Charge transfer with five strictly correlated electrons on 9 sites of a face-centred cubic lattice

A finite lattice model has five electrons, at most two per site. With coordinates in units of 1/√2, the sites are A (1,1,0), B (3,1,0), C (2,2,0), D (0,1,1), E (2,1,1), F (1,2,1), G (0,3,1), H (2,0,2), J (0,2,2). The screened pair energy 100 exp(−r/2)/r is rounded to w = 61, 35, 24, 18, 15, 10 at squared distances r² = 1, 2, 3, 4, 5, 7. A pair on one site has w = 90. For 0 ≤ x ≤ 0.5 the mean occupations are ρ = A 0.5, B 0.5, C 0.5 − x, D 0.3, E 2 − x, F 0.3 + x, G 0.2, H 0.5, J 0.2 + x. A plan is a mixture of configurations (lists of occupied sites) with these means, and V(x) is the least mean repulsion of any plan.

The pair energies are
   A  B  C  D  E  F  G  H  J
A 90 35 61 61 61 61 24 24 24
B    90 61 15 61 24 10 24 10
C       90 24 61 61 24 18 18
D          90 35 61 35 24 61
E             90 61 18 61 24
F                90 61 24 61
G                   90 10 61
H                      90 18
J                         90

Lower bounds. For a potential u on the sites, let c be the least of repulsion minus summed u over the 882 configurations. Averaging over a plan gives V(x) ≥ c + Σ u_i ρ_i(x), a line of slope u_F + u_J − u_C − u_E. Each u below is optimal at the stated x, and a configuration that attains c is in brackets.
1. At x = 0, u = (120, 80, 114, 48, 209, 137, 0, 69, 12) has c = 576 − 755 = −179 (ABEEF) and Σuρ = 667.4 − 174x, so V ≥ 488.4 − 174x.
2. At x = 0.5, u = (89, 38, 58, 59, 152, 123, 0, 43, 37) has c = 391 − 416 = −25 (ABFFH) and Σuρ = 480 − 50x, so V ≥ 455 − 50x.
3. Lines 1 and 2 cross at x ≈ 0.27, where u = (116.5, 60, 94, 64.5, 179.5, 137, 0, 57, 32) has c = 451 − 567.5 = −116.5 (ABEEJ) and Σuρ = 589.6 − 104.5x, so V ≥ 473.1 − 104.5x.
4. Lines 1 and 3 cross at x ≈ 0.22, where u = (119, 72, 106, 55, 201, 137, 0, 69, 20) has c = 451 − 613 = −162 (ABEEJ) and Σuρ = 646.6 − 150x, so V ≥ 484.6 − 150x.
5. Lines 2 and 3 cross at x ≈ 0.33, where u = (100, 49, 72, 59, 163, 126, 0, 46, 32) has c = 451 − 507 = −56 (ABEEJ) and Σuρ = 521.4 − 77x, so V ≥ 465.4 − 77x.
6. Lines 1 and 4 cross at x ≈ 0.16, where u = (118, 78, 112, 48, 208, 137, 0, 69, 14) has c = 451 − 626 = −175 (ABEEJ) and Σuρ = 662.8 − 169x, so V ≥ 487.8 − 169x.
7. Lines 3 and 4 cross at x ≈ 0.25, where u = (119, 60, 94, 62, 182, 137, 0, 57, 27) has c = 451 − 570 = −119 (ABEEJ) and Σuρ = 594.1 − 112x, so V ≥ 475.1 − 112x.
8. Lines 2 and 5 cross at x ≈ 0.39, where u = (91, 40, 60, 59, 154, 123, 0, 43, 35) has c = 391 − 420 = −29 (ABFFH) and Σuρ = 486.6 − 56x, so V ≥ 457.6 − 56x.
9. Lines 1 and 6 cross at x = 0.12, where u = (119, 79, 113, 48, 208, 137, 0, 69, 13) has c = 451 − 627 = −176 (ABEEJ) and Σuρ = 664.1 − 171x, so V ≥ 488.1 − 171x.
10. Lines 4 and 6 cross at x ≈ 0.17, where u = (118, 72, 106, 54, 202, 137, 0, 69, 20) has c = 451 − 614 = −163 (ABEEJ) and Σuρ = 647.8 − 151x, so V ≥ 484.8 − 151x.
11. Lines 5 and 8 cross at x ≈ 0.37, where u = (94, 43, 66, 56, 157, 123, 0, 43, 32) has c = 391 − 426 = −35 (ABFFH) and Σuρ = 497.1 − 68x, so V ≥ 462.1 − 68x.

Upper bounds. At both ends, and wherever the highest line changes, a plan attains it:
x = 0: 0.3 CDEEH + 0.2 ABEEG + 0.2 ABEEJ + 0.2 CEEFH + 0.1 ABEEF costs 0.3·470 + 0.2·439 + 0.2·451 + 0.2·559 + 0.1·576 = 488.4.
Lines 1 and 9, x = 0.3/3 = 0.1: 0.3 ABEEJ + 0.1 ABEFH + 0.1 AEEFH + 0.1 BDEEF + 0.1 CDEEG + 0.1 CDEEH + 0.1 CEEFH + 0.1 CEEGH costs 0.3·451 + 0.1·436 + 0.1·565 + 0.1·504 + 0.1·401 + 0.1·470 + 0.1·559 + 0.1·422 = 471.
Lines 9 and 6, x = 0.3/2 = 0.15: 0.35 ABEEJ + 0.15 AEEFH + 0.15 BEFFH + 0.15 CDEEG + 0.15 CDEEH + 0.05 CEEGH costs 0.35·451 + 0.15·565 + 0.15·454 + 0.15·401 + 0.15·470 + 0.05·422 = 462.45.
Lines 6 and 10, x = 3/18 = 1/6: 1/3 ABEEJ + 1/6 BEFFH + 1/6 CDEEG + 2/15 AEEFH + 2/15 CDEEH + 1/30 AEEGH + 1/30 CEEHJ costs (1/3)·451 + (1/6)·454 + (1/6)·401 + (2/15)·565 + (2/15)·470 + (1/30)·428 + (1/30)·436 = 13789/30.
Lines 10 and 4, x = 0.2: 0.3 ABEEJ + 0.2 BEFFH + 0.2 CDEEG + 0.1 AEEFH + 0.1 AEEHJ + 0.1 CDEEH costs 0.3·451 + 0.2·454 + 0.2·401 + 0.1·565 + 0.1·448 + 0.1·470 = 454.6.
Lines 4 and 7, x = 9.5/38 = 0.25: 0.25 AEEHJ + 0.2 BEFFH + 0.2 CDEEG + 0.15 ABEEJ + 0.1 BDEEF + 0.05 ABEFH + 0.05 ACEEJ costs 0.25·448 + 0.2·454 + 0.2·401 + 0.15·451 + 0.1·504 + 0.05·436 + 0.05·485 = 447.1.
Lines 7 and 3, x = 2/7.5 = 4/15: 4/15 AEEHJ + 0.2 BEFFH + 0.2 CDEEG + 1/6 ABEEJ + 0.1 BDEEF + 1/30 ABFFH + 1/30 ACEEJ costs (4/15)·448 + 0.2·454 + 0.2·401 + (1/6)·451 + 0.1·504 + (1/30)·391 + (1/30)·485 = 13357/30.
Lines 3 and 5, x = 7.7/27.5 = 0.28: 0.26 AEEHJ + 0.2 BEFFH + 0.2 CDEEG + 0.18 ABEEJ + 0.08 BDEEF + 0.04 ABFFH + 0.02 AEEFJ + 0.02 CDEEJ costs 0.26·448 + 0.2·454 + 0.2·401 + 0.18·451 + 0.08·504 + 0.04·391 + 0.02·528 + 0.02·433 = 443.84.
Lines 5 and 11, x = 3.3/9 = 11/30: 4/15 AEEHJ + 1/6 BDEEG + 2/15 ABFFH + 0.1 AEEFJ + 0.1 BEEFJ + 0.1 BEFFH + 0.1 CDEEJ + 1/30 CDEEG costs (4/15)·448 + (1/6)·378 + (2/15)·391 + 0.1·528 + 0.1·477 + 0.1·454 + 0.1·433 + (1/30)·401 = 2623/6.
Lines 11 and 8, x = 4.5/12 = 0.375: 0.25 AEEHJ + 0.175 BDEEG + 0.125 ABFFH + 0.125 BEFFH + 0.125 CDEEJ + 0.1 AEEFJ + 0.075 BEEFJ + 0.025 AEEGJ costs 0.25·448 + 0.175·378 + 0.125·391 + 0.125·454 + 0.125·433 + 0.1·528 + 0.075·477 + 0.025·405 = 436.6.
Lines 8 and 2, x = 2.6/6 = 13/30: 7/30 BDEFH + 0.2 AEEGJ + 2/15 AEEHJ + 2/15 BEEFJ + 0.1 AEEFJ + 1/15 ABFFH + 1/15 BEFFH + 1/15 CDEEJ costs (7/30)·390 + 0.2·405 + (2/15)·448 + (2/15)·477 + 0.1·528 + (1/15)·391 + (1/15)·454 + (1/15)·433 = 1300/3.
x = 0.5: 0.3 AEEFJ + 0.3 BDEFH + 0.2 AEEGJ + 0.2 BEFHJ costs 0.3·528 + 0.3·390 + 0.2·405 + 0.2·368 = 430.
Mixing neighbouring plans attains it in between, so V is exact throughout. Its greatest sag below its end-to-end chord is 12.1, and relative to that the largest gap was 28% with 2 lines, 12% with 3 or 4, 2.4% with 5 to 7, 0.50% with 8 and 0.35% with 9 or 10.

At a kink two potentials are optimal, so their difference stops a combination of counts n from fluctuating:
x | slope | in every optimal plan
0.1 | −174 → −171 | 2n(J) + n(DFGH) = 2
0.15 | −171 → −169 | n(J) − n(ABC) = −1
1/6 | −169 → −151 | n(DJ) − n(BCE) = −2
0.2 | −151 → −150 | n(AD) − n(E) = −1
0.25 | −150 → −112 | 19n(DJ) + 12n(AFG) − 7n(E) = 17, and also n(BCEH) = 3
4/15 | −112 → −104.5 | 2n(J) + n(D) − n(AE) = −1
0.28 | −104.5 → −77 | 2n(GJ) + n(D) − n(AE) − 2n(C) = −1
11/30 | −77 → −68 | 2n(GJ) + n(DFH) = 3
0.375 | −68 → −56 | 2n(DJ) + n(FGH) − n(C) = 3
13/30 | −56 → −50 | 2n(J) + n(DFGH) = 3
For any bias b between −150 and −112, V(x) − bx is least at x = 0.25.